Building the Kantorovich potential of three electrons on 9 sites of a square lattice

A finite lattice model has three electrons, at most one per site. The sites are A (2,0), B (0,1), C (1,1), D (2,1), E (3,1), F (1,2), G (2,2), H (3,2), J (3,3):

      A
  B C D E
    F G H
        J

The Coulomb pair energy 60/r is rounded to w = 60, 42, 30, 27, 21, 20, 19, 17 at squared distances r² = 1, 2, 4, 5, 8, 9, 10, 13. The mean occupations are ρ = A 0.2, B 0.9, C 0.5, D 0.3, E 0.2, F 0.4, G 0.2, H 0.2, J 0.1. A plan is a mixture of configurations (lists of occupied sites) with these means, and V is the least mean repulsion of any plan. No quantum state with these occupations has less.

The pair energies are
   B  C  D  E  F  G  H  J
A 27 42 60 42 27 30 27 19
B    60 30 20 42 27 19 17
C       60 30 60 42 27 21
D          60 42 60 42 27
E             27 42 60 30
F                60 30 27
G                   60 42
H                      60

Given any potential u on the sites, call a configuration's repulsion minus its sum of u its net energy. If c is the lowest of the 84 net energies, averaging gives V ≥ c + Σ u_i ρ_i. Start from the Hartree potential Σ_{j≠i} w_ij ρ_j, rounded: u = A 96, B 76, C 126, D 121, E 94, F 112, G 118, H 91, J 75. The lowest is ACG, with c = 114 − 96 − 126 − 118 = −226, so V ≥ −226 + 299.8 = 73.8.

If every lowest configuration has at most k electrons in a set S, but ρ(S) > k, raising u on S by δ gains δ(ρ(S) − k), until a fuller configuration ties. Each step scans many sets for an S with a large gain. It lists the configurations that are lowest, then one that ties with them soonest and its present net energy.
1. S = B has ρ = 0.9 but gets none from ACG. ABG has 1 there, at 84 − 96 − 76 − 118 = −206, so δ = 20. Now u = (96, 96, 126, 121, 94, 112, 118, 91, 75), c = −226, V ≥ 91.8.
2. S = BCF has ρ = 1.8 but gets 1 from ABG, ACG. BDF has 2 there, at 114 − 96 − 121 − 112 = −215, so δ = 11. Now u = (96, 107, 137, 121, 94, 123, 118, 91, 75), c = −237, V ≥ 100.6.
3. S = ABCDEHJ has ρ = 2.4 but gets 2 from ABG, ACG, BDF, CEF. BCH has 3 there, at 106 − 107 − 137 − 91 = −229, so δ = 8. Now u = (104, 115, 145, 129, 102, 123, 118, 99, 83), c = −253, V ≥ 103.8.
4. S = BCFGJ has ρ = 2.1 but gets 2 from ABG, ACG, BCH, BDF, BDJ, CEF. BCG has 3 there, at 129 − 115 − 145 − 118 = −249, so δ = 4. Now u = (104, 119, 149, 129, 102, 127, 122, 99, 87), c = −261, V ≥ 104.2.
5. S = ABCFJ has ρ = 2.1 but gets 2 from ABG, ACG, BCG, BCH, BDF, BDJ, CEF. ACJ has 3 there, at 82 − 104 − 149 − 87 = −258, so δ = 3. Now u = (107, 122, 152, 129, 102, 130, 122, 99, 90), c = −267, V ≥ 104.5.
6. S = BE has ρ = 1.1 but gets at most 1 from ABG, ACG, ACJ, BCG, BCH, BDF, BDJ, CEF. BCE has 2 there, at 110 − 122 − 152 − 102 = −266, so δ = 1. Now u = (107, 123, 152, 129, 103, 130, 122, 99, 90), c = −268, V ≥ 104.6.
7. S = ABCFJ has ρ = 2.1 but gets 2 from ABG, BCE, BCG, BCH, BDF, BDJ, CEF. ACJ has 3 there, at 82 − 107 − 152 − 90 = −267, so δ = 1. Now u = (108, 124, 153, 129, 103, 131, 122, 99, 91), c = −270, V ≥ 104.7.

The lowest configurations can now be mixed into ρ, and such a plan attains the bound:
probability | configuration | repulsion | sum of u
0.3 | BDF | 30 + 42 + 42 = 114 | 384
0.2 | ABG | 27 + 30 + 27 = 84 | 354
0.2 | BCH | 60 + 19 + 27 = 106 | 376
0.1 | BCE | 60 + 20 + 30 = 110 | 380
0.1 | BCJ | 60 + 17 + 21 = 98 | 368
0.1 | CEF | 30 + 60 + 27 = 117 | 387
Hence V = 0.3·114 + 0.2·84 + 0.2·106 + 0.1·110 + 0.1·98 + 0.1·117 = 104.7, which is 45.17 below the mean field, Σ_{i<j} w_ij ρ_i ρ_j = 149.87. Relative to that 45.17, the gap was 68% initially, 9.1% after step 2, 1.1% after step 4 and 0.22% after step 6.

Since c doesn't depend on ρ, the same u is a tangent bound for every other density:
charge moved | tangent bound | exact | an optimal plan
0.1 from A to D | 104.7 + 0.1·21 = 106.8 | 106.8 | 0.3 BDF + 0.2 BCH + 0.1 ABG + 0.1 BCE + 0.1 BCG + 0.1 BDJ + 0.1 CEF
0.3 from B to A | 104.7 − 0.3·16 = 99.9 | 101.1 | 0.3 BDF + 0.2 ABG + 0.2 ACH + 0.1 ACJ + 0.1 BCE + 0.1 CEF
0.4 from C to E | 104.7 − 0.4·50 = 84.7 | 89.7 | 0.4 BEF + 0.2 ABG + 0.2 BDH + 0.1 BDE + 0.1 CEJ
0.5 from C to J | 104.7 − 0.5·62 = 73.7 | 80.3 | 0.3 BDJ + 0.2 BFH + 0.1 ABG + 0.1 AFJ + 0.1 BEF + 0.1 BEJ + 0.1 BGJ